Casimir bounds for a Heisenberg magnet in a field on a tree of six sites

Site i has spin sᵢ and spin vector Sᵢ (ħ = 1). Enclose the lowest eigenvalue E₀ of
  (a) H = 3S₁·S₂ + 5S₂·S₃ + 4S₃·S₄ + 5S₃·S₅ + 3S₅·S₆ − 27Σᵢ Sᵢᶻ, with all spins 3/2
  (b) H = 5S₁·S₂ + 5S₂·S₃ + 5S₃·S₄ + 2S₃·S₅ + 5S₅·S₆ − 7Σᵢ Sᵢᶻ, with all spins 1/2

Bounds are rounded outwards (lower ones down, upper ones up). Percentages come from the rounded numbers as printed.

(a) Giving each term its own lowest eigenvalue, E₀ ≥ −318. Larger blocks can do better, and the addition of angular momenta solves some of them.

Two groups of sites whose spins add up to p and q have, at total spin S, a scalar product of at least [S(S+1) − p(p+1) − q(q+1)]/2. When a block's field μ equals one of its allowed values of S, S(S+1)/2 − μS is least there. Allowing single bonds to take shares of the field, write H as the sum of the left sides in
  (8/3)(−S₁·S₂) ≥ −6
  3(−S₅·S₆) ≥ −27/4
  10(−S₁ᶻ) ≥ −15
  19(−S₄ᶻ) ≥ −57/2
  9(−S₆ᶻ) ≥ −27/2
  (17/3)[S₁·S₂ − 3(S₁ + S₂)ᶻ] ≥ (17/3)[(12 − 2·(15/4))/2 − 9] = −153/4
  5[S₂·S₃ − 2(S₂ + S₃)ᶻ] ≥ 5[(6 − 2·(15/4))/2 − 4] = −95/4
  4[S₃·S₄ − 2(S₃ + S₄)ᶻ] ≥ 4[(6 − 2·(15/4))/2 − 4] = −19
  S₃·S₅ − (S₃ + S₅)ᶻ ≥ (2 − 2·(15/4))/2 − 1 = −15/4
  4[S₃·S₅ − 2(S₃ + S₅)ᶻ] ≥ −19
  6[S₅·S₆ − 3(S₅ + S₆)ᶻ] ≥ 6[(12 − 2·(15/4))/2 − 9] = −81/2
The shared terms add up: −8/3 + 17/3 = 3 for S₁·S₂; −3 + 6 = 3 for S₅·S₆; −10 − (17/3)·3 = −27 for S₁ᶻ; −19 − 4·2 = −27 for S₄ᶻ; −9 − 6·3 = −27 for S₆ᶻ; −(17/3)·3 − 5·2 = −27 for S₂ᶻ; −5·2 − 4·2 − 1 − 4·2 = −27 for S₃ᶻ; 1 + 4 = 5 for S₃·S₅; −1 − 4·2 − 6·3 = −27 for S₅ᶻ. So E₀ ≥ −214.

Allowing stars (a site with some of its neighbours), write H as the sum of the left sides in
  18(−S₁ᶻ) ≥ −27
  (75/7)(−S₄ᶻ) ≥ −225/14
  18(−S₆ᶻ) ≥ −27
  3[S₁·S₂ − 3(S₁ + S₂)ᶻ] ≥ 3[(12 − 2·(15/4))/2 − 9] = −81/4
  (3/35)[S₂·S₃ − 2(S₂ + S₃)ᶻ] ≥ (3/35)[(6 − 2·(15/4))/2 − 4] = −57/140
  (27/35)[S₃·S₅ − 2(S₃ + S₅)ᶻ] ≥ (27/35)[(6 − 2·(15/4))/2 − 4] = −513/140
  3[S₅·S₆ − 3(S₅ + S₆)ᶻ] ≥ −81/4
  (12/7)[S₃·(S₂ + S₄) − (7/2)(S₂ + S₃ + S₄)ᶻ] ≥ (12/7)[(63/4 − 15/4 − 12)/2 − 49/4] = −21
  (22/35)[S₃·(S₂ + S₄) − (9/2)(S₂ + S₃ + S₄)ᶻ] ≥ (22/35)[(99/4 − 15/4 − 12)/2 − 81/4] = −99/10
  (18/7)[S₃·(S₂ + S₅) − (7/2)(S₂ + S₃ + S₅)ᶻ] ≥ (18/7)[(63/4 − 15/4 − 12)/2 − 49/4] = −63/2
  (58/35)[S₃·(S₄ + S₅) − (9/2)(S₃ + S₄ + S₅)ᶻ] ≥ (58/35)[(99/4 − 15/4 − 12)/2 − 81/4] = −261/10
Here −18 − 3·3 = −27 for S₁ᶻ, S₆ᶻ; −75/7 − (12/7)·(7/2) − (22/35)·(9/2) − (58/35)·(9/2) = −27 for S₄ᶻ; −3·3 − (3/35)·2 − (12/7)·(7/2) − (22/35)·(9/2) − (18/7)·(7/2) = −27 for S₂ᶻ; 3/35 + 12/7 + 22/35 + 18/7 = 5 for S₂·S₃; −(3/35)·2 − (27/35)·2 − (12/7)·(7/2) − (22/35)·(9/2) − (18/7)·(7/2) − (58/35)·(9/2) = −27 for S₃ᶻ; 27/35 + 18/7 + 58/35 = 5 for S₃·S₅; −(27/35)·2 − 3·3 − (18/7)·(7/2) − (58/35)·(9/2) = −27 for S₅ᶻ; 12/7 + 22/35 + 58/35 = 4 for S₃·S₄. So E₀ ≥ −1422/7 ≥ −203.1429.

For an upper bound, take the state with
  S₂ + S₄ + S₅ (spin 9/2) and S₃ coupled to spin 5 up, with scalar product 3/4 and ⟨S₂ᶻ⟩ = ⟨S₄ᶻ⟩ = ⟨S₅ᶻ⟩ = 17/12, ⟨S₃ᶻ⟩ = 3/4
  S₁ᶻ = S₆ᶻ = 3/2
In a group of sites at its largest spin p, Sᵢ acts as sᵢ/p times the group's spin, and an inner bond gives sᵢsⱼ. The moments follow from a rule: if spins p and q are coupled to total spin S with Sᶻ = S, the first has the mean z component [S(S+1) + p(p+1) − q(q+1)]/(2S + 2). A bond between separate factors of the state gives ⟨Sᵢᶻ⟩⟨Sⱼᶻ⟩. This gives ⟨H⟩ = 3·(3/2)·(17/12) + 5·(1/4) + 4·(1/4) + 5·(1/4) + 3·(17/12)·(3/2) − 27·8 = −799/4 = −199.75.

Hence −203.1429 ≤ E₀ ≤ −199.75, a gap of 1.7% of the trial energy's depth below the spectrum's mean (at 0). Numerically (uncertified) E₀ ≈ −200.3470, so the lower bound has 82% of the slack.

(b) Term by term, E₀ ≥ −75/2.

If the spins of two groups of sites add up to p ≥ q, the scalar product of their spin vectors is at least −q(p + 1). Allowing single bonds to take shares of the field, write H as the sum of the left sides in
  2(−S₁ᶻ) ≥ −1
  2(−S₄ᶻ) ≥ −1
  2(−S₅ᶻ) ≥ −1
  2(−S₆ᶻ) ≥ −1
  5[S₁·S₂ − (S₁ + S₂)ᶻ] ≥ 5[(2 − 2·(3/4))/2 − 1] = −15/4
  3S₂·S₃ ≥ −3·(1/2)·(3/2) = −9/4
  2[S₂·S₃ − (S₂ + S₃)ᶻ] ≥ 2[(2 − 2·(3/4))/2 − 1] = −3/2
  5[S₃·S₄ − (S₃ + S₄)ᶻ] ≥ −15/4
  2S₃·S₅ ≥ −2·(1/2)·(3/2) = −3/2
  5[S₅·S₆ − (S₅ + S₆)ᶻ] ≥ −15/4
Here −2 − 5 = −7 for S₁ᶻ, S₄ᶻ, S₅ᶻ, S₆ᶻ, S₃ᶻ; −5 − 2 = −7 for S₂ᶻ; 3 + 2 = 5 for S₂·S₃. So E₀ ≥ −41/2 = −20.5.

Allowing stars, write H as the sum of the left sides in
  (13/4)(−S₁ᶻ) ≥ −13/8
  (11/12)(−S₄ᶻ) ≥ −11/24
  2(−S₆ᶻ) ≥ −1
  (17/6)[S₁·S₂ − (S₁ + S₂)ᶻ] ≥ (17/6)[(2 − 2·(3/4))/2 − 1] = −17/8
  (5/6)[S₃·S₄ − (S₃ + S₄)ᶻ] ≥ (5/6)[(2 − 2·(3/4))/2 − 1] = −5/8
  5[S₅·S₆ − (S₅ + S₆)ᶻ] ≥ −15/4
  (14/9)S₂·(S₁ + S₃) ≥ −(14/9)·(1/2)·2 = −14/9
  (11/18)[S₂·(S₁ + S₃) − (3/2)(S₁ + S₂ + S₃)ᶻ] ≥ (11/18)[(15/4 − 3/4 − 2)/2 − 9/4] = −77/72
  (13/6)[S₃·(S₂ + S₄) − (3/2)(S₂ + S₃ + S₄)ᶻ] ≥ (13/6)[(15/4 − 3/4 − 2)/2 − 9/4] = −91/24
  (4/3)[S₃·(S₄ + S₅) − (3/2)(S₃ + S₄ + S₅)ᶻ] ≥ (4/3)[(15/4 − 3/4 − 2)/2 − 9/4] = −7/3
  (2/3)S₃·(S₂ + S₄ + S₅) ≥ −(2/3)·(1/2)·(5/2) = −5/6
Here −13/4 − 17/6 − (11/18)·(3/2) = −7 for S₁ᶻ; −11/12 − 5/6 − (13/6)·(3/2) − (4/3)·(3/2) = −7 for S₄ᶻ; −2 − 5 = −7 for S₆ᶻ; 17/6 + 14/9 + 11/18 = 5 for S₁·S₂; −17/6 − (11/18)·(3/2) − (13/6)·(3/2) = −7 for S₂ᶻ; 5/6 + 13/6 + 4/3 + 2/3 = 5 for S₃·S₄; −5/6 − (11/18)·(3/2) − (13/6)·(3/2) − (4/3)·(3/2) = −7 for S₃ᶻ; −5 − (4/3)·(3/2) = −7 for S₅ᶻ; 14/9 + 11/18 + 13/6 + 2/3 = 5 for S₂·S₃; 4/3 + 2/3 = 2 for S₃·S₅. So E₀ ≥ −115/6 ≥ −19.1667.

For an upper bound, take the state with
  S₂ + S₄ (spin 1) and S₃ coupled to spin 1/2 up, with scalar product −1 and ⟨S₂ᶻ⟩ = ⟨S₄ᶻ⟩ = 1/3, ⟨S₃ᶻ⟩ = −1/6
  S₁ᶻ = S₅ᶻ = S₆ᶻ = 1/2
This gives ⟨H⟩ = 5·(1/2)·(1/3) + 5·(−1/2) + 5·(−1/2) + 2·(−1/6)·(1/2) + 5·(1/2)·(1/2) − 7·2 = −205/12 ≤ −17.0833.

Hence −19.1667 ≤ E₀ ≤ −17.0833, a gap of 12% of the trial energy's depth below the spectrum's mean (at 0). Numerically E₀ ≈ −17.6231, so the lower bound has 74% of the slack.